Octupole sum rules for the m = 4 state of planar hydrogen, and the bounds that they give

In atomic units and the continuum, H = −½∇² − 1/r in the plane, and ψ is its nodeless state with m = 4, of energy E = −2/81. The operator W = (x + iy)³ raises its angular momentum by 3. Let w be the weights of the normalized Wψ on the levels of H, continuum included, and ω their energies above E, in units of 2|E|. From the sums t_k = Σw/ωᵏ, bound P = Σwω/(ω² − ν²), this channel's part of the response at the real frequency ν = 1/4; and the weight C in the continuum. Bounds are rounded outwards. Widths are taken from the printed bounds; other table entries, intermediate steps and diagnostics use unrounded values.

With s = 2r/9, the reduced radial function of Wψ is g = s^(15/2) e⁻ˢ, with the moments ⟨s⁻²⟩ = 2/105, ⟨s⁻¹⟩ = 2/15, ⟨s⟩ = 8, ⟨s²⟩ = 68 and ⟨s³⟩ = 612. In its channel, K = (H − E)/(2|E|) acts as K sʲg = [(j + 3)sʲ⁻¹ − ½j(j + 14)sʲ⁻²]g. Its lowest levels are ω₁ = ½(1 − (3/5)²) = 8/25 and ω₂ = ½(1 − (9/17)²) = 104/289, and the continuum starts at ½. Since Kg = 3g/s, t₋₁ = 2/5 and t₋₂ = 6/35.

Inverse powers stay polynomial (Dalgarno–Lewis). Matching from the top power down gives K⁻¹g = (5/8 + s/4)g, K⁻²g = (57/64 + 57s/160 + s²/20)g and K⁻³g = (4337/2560 + 4337s/6400 + 91s²/800 + s³/120)g. So t₁ = 5/8 + 2 = 21/8, t₂ = ‖K⁻¹g‖²/‖g‖² = 25/64 + 5/2 + 17/4 = 457/64, and likewise t₃ = 51073/2560, t₄ = 5825913/102400 and t₅ = 675274673/4096000. All sums to t₁₈ take 29 ms in exact arithmetic. They are moments in u = 1/ω, which lies between 0 and 25/8. Gauss's rule with k free nodes matches 2k moments, and Radau's, with one more node fixed, matches 2k + 1. If a function's next derivative keeps one sign, so does the error of either.

P is the integral of v/(1 − v/16) over v = u², with weights wω whose moments are t₋₁, t₁, t₃, …; these rules are its Padé approximants. The mean is t₁/t₋₁ = 105/16, and the function is convex, so P ≥ (21/8)/(1 − 105/256) = 672/151 ≈ 4.450. The variance of v is 6973/1024. All derivatives are positive, so a node at the end, 1/ω₁² = 625/64, gives an upper bound. It takes the share 0.39893 and leaves the rest at 4.4366, so P ≤ (2/5)(0.39893×25.063 + 0.60107×6.1388) ≈ 5.476.
k | last sum used | Gauss | Radau | width/P
1 | t₃ | 4.45 | 5.48 | 19%
2 | t₇ | 5.284 | 5.345 | 1.1%
3 | t₁₁ | 5.3374 | 5.3400 | 0.049%
4 | t₁₅ | 5.339781 | 5.339868 | 0.0016%
The closed-form spectrum gives P = 5.33986 to six digits (uncertified).

The continuum is u ≤ 2. Under the weights w, u has mean 21/8 and variance 457/64 − (21/8)² = 1/4. By Cantelli, C ≤ (1/4)/(1/4 + (5/8)²) = 16/41 ≈ 0.3903. With k = 2, the rule that has a node at 2 puts the rounded weights 0.0032 at 0.1276, 0.3641 at 2.000 and 0.6327 at 2.997. Its weight below 2, without and with that node, encloses C (Chebyshev–Markov–Stieltjes). The width is that node's weight.
k | last sum used | lower | upper | width/C
1 | t₂ | 0 | 0.391 | 305%
2 | t₄ | 0.003 | 0.368 | 284%
3 | t₆ | 0.030 | 0.276 | 192%
4 | t₈ | 0.041 | 0.253 | 165%
5 | t₁₀ | 0.048 | 0.239 | 149%
6 | t₁₂ | 0.064 | 0.209 | 113%
The closed-form spectrum gives C = 0.128376 to six digits (uncertified).